Three qubits on a chain with XX coupling, and two modes with longitudinal and transverse coupling

With Pauli matrices X, Y, Z and untruncated oscillators a and b, in units of a's quantum,
H = 0.25(X₁X₂ + X₂X₃) + a†a + b†b + 0.3Z₂(a + a†) + 0.5(X₁ + X₂ + X₃)(b + b†).
Bound the ground energy E from below, by sums of squares and by constraints on the ground state's moments.

Bounds are rounded outwards (lower ones down, upper ones up). Gaps and percentages come from the printed numbers, unless stated otherwise.

H is real and commutes with X₃, X₁, X₂(−1)^(a†a), Y₁Z₂Y₃(−1)^(b†b) and the relabelling (3 → 1, 1 → 3). A Ritz state with up to 16 quanta gives E ≤ −1.7839470, which is S ≈ 1.28 below the uncoupled level at −0.500. Dropping the squares A†A with A = 0.3Z₂ + a and A†A with A = 0.5(X₁ + X₂ + X₃) + b leaves −0.84 − 0.25(X₁X₂ + X₂X₃) − 0.5X₁X₃, so E ≥ −1.8400, a gap of 0.044 S.

Any other squares A†A may be dropped too, if what remains acts on the qubits alone. Letting A combine a, a†, b, b† and qubit operators of the same symmetry gives −1.7972, closing 76% of that gap. Further terms in A, the best pair first, with the runners-up in brackets:
iY₂b and iY₂b†: −1.7873, 94% closed (in their place, the pair with iX₁Y₂X₃b would reach about −1.7873 and that with iY₂a −1.7873).

Allowing every A that is linear in the oscillators is the same as minimizing ⟨H⟩ over moments of degree 2 with all ⟨A†A⟩ ≥ 0, and gives −1.78414. An eigenstate also has ⟨[H, O]⟩ = 0, which that optimum violates. For example, with shares from unrounded bounds:
[H, X₂b] = −0.5 − 0.5(X₁X₂ + X₂X₃) − X₂b + 0.6i(Y₂ab + Y₂a†b) has the mean 0.0015. Imposed alone, it closes 1.1% of what is left.
[H, X₁X₂X₃b] = −0.5(X₁X₂ + X₁X₃ + X₂X₃) − X₁X₂X₃b + 0.6i(X₁Y₂X₃ab + X₁Y₂X₃a†b) has the mean 0.0015. Imposed alone, it closes 1.1% of what is left.
[H, iX₁Y₂a] = 0.3X₁X₂ − 0.5Z₂a − iX₁Y₂a − 0.5X₁Z₂X₃a + 0.6(X₁X₂a² + X₁X₂a†a) − X₁Z₂ab − X₁Z₂b†a has the mean 3.0e-4. Imposed alone, it closes under 1% of what is left.
A ground state has ⟨O†[H, O]⟩ ≥ 0 as well, since O cannot lower its energy. The cases that limit the fourth moments are
O = a²: ⟨0.6Z₂a†²a + 2a†²a²⟩ ≤ 0.
O = ab: ⟨0.5(X₁a†b†a + X₂a†b†a + X₃a†b†a) + 0.3Z₂a†b†b + 2a†b†ab⟩ ≤ 0.
O = b²: ⟨X₁b†²b + X₂b†²b + X₃b†²b + 2b†²b²⟩ ≤ 0.

In the table O runs over the products whose commutator fits the degree, and ⟨Oᵢ†[H, Oⱼ]⟩ is a positive matrix. A row keeps the bound from a subset of its constraints if that came out higher.
constraints | moments | lower bound | gap/S | time
degree 2: squares | 26 | −1.78414 | 1.5e-4 | 20 ms
and [H, O] | 26 | −1.78412 | 1.4e-4 | 20 ms
and O†[H, O] | 26 | −1.78412 | 1.4e-4 | 70 ms
degree 4: squares alone | 113 | −1.78414 | 1.5e-4 | 0.3 s
and O†[H, O] for O = a², ab, b² | 113 | −1.7839544 | 5.8e-6 | 0.2 s
and [H, O] | 113 | −1.7839523 | 4.1e-6 | 0.2 s
and O†[H, O] | 113 | −1.7839523* | 4.1e-6 | 0.7 s
*Proved, but the solver was too inaccurate to tell whether these constraints give more.
Squares of degree 4 alone gain nothing, as their quartic terms cannot cancel. The solver's residuals are bounded with the ground state's ‖aᵏψ‖ ≤ 0.3ᵏ and ‖bᵏψ‖ ≤ 1.5ᵏ, which follow from taking those powers for O. Maximizing ⟨H⟩ under the last row's constraints gives E ≤ −1.7839415 with no trial state.

With ⟨H⟩ held below the Ritz bound, the sixth row encloses these moments of the equal mixture of ground states:
moment | first row's optimum (uncertified) | proved
⟨X₁X₂⟩ | 0.972 | [0.9723, 0.9724]
⟨Z₂a⟩ | −0.117 | [−0.1161, −0.1160]
⟨X₁b⟩ | −1.486 | [−1.4862, −1.4861]
⟨X₂b⟩ | −1.453 | [−1.4532, −1.4531]
⟨a²⟩ | 0.035 | [0.0348, 0.0349]
⟨a†a⟩ | 0.015 | [0.0150, 0.0151]
⟨b†b⟩ | 2.209 | [2.2099, 2.2100]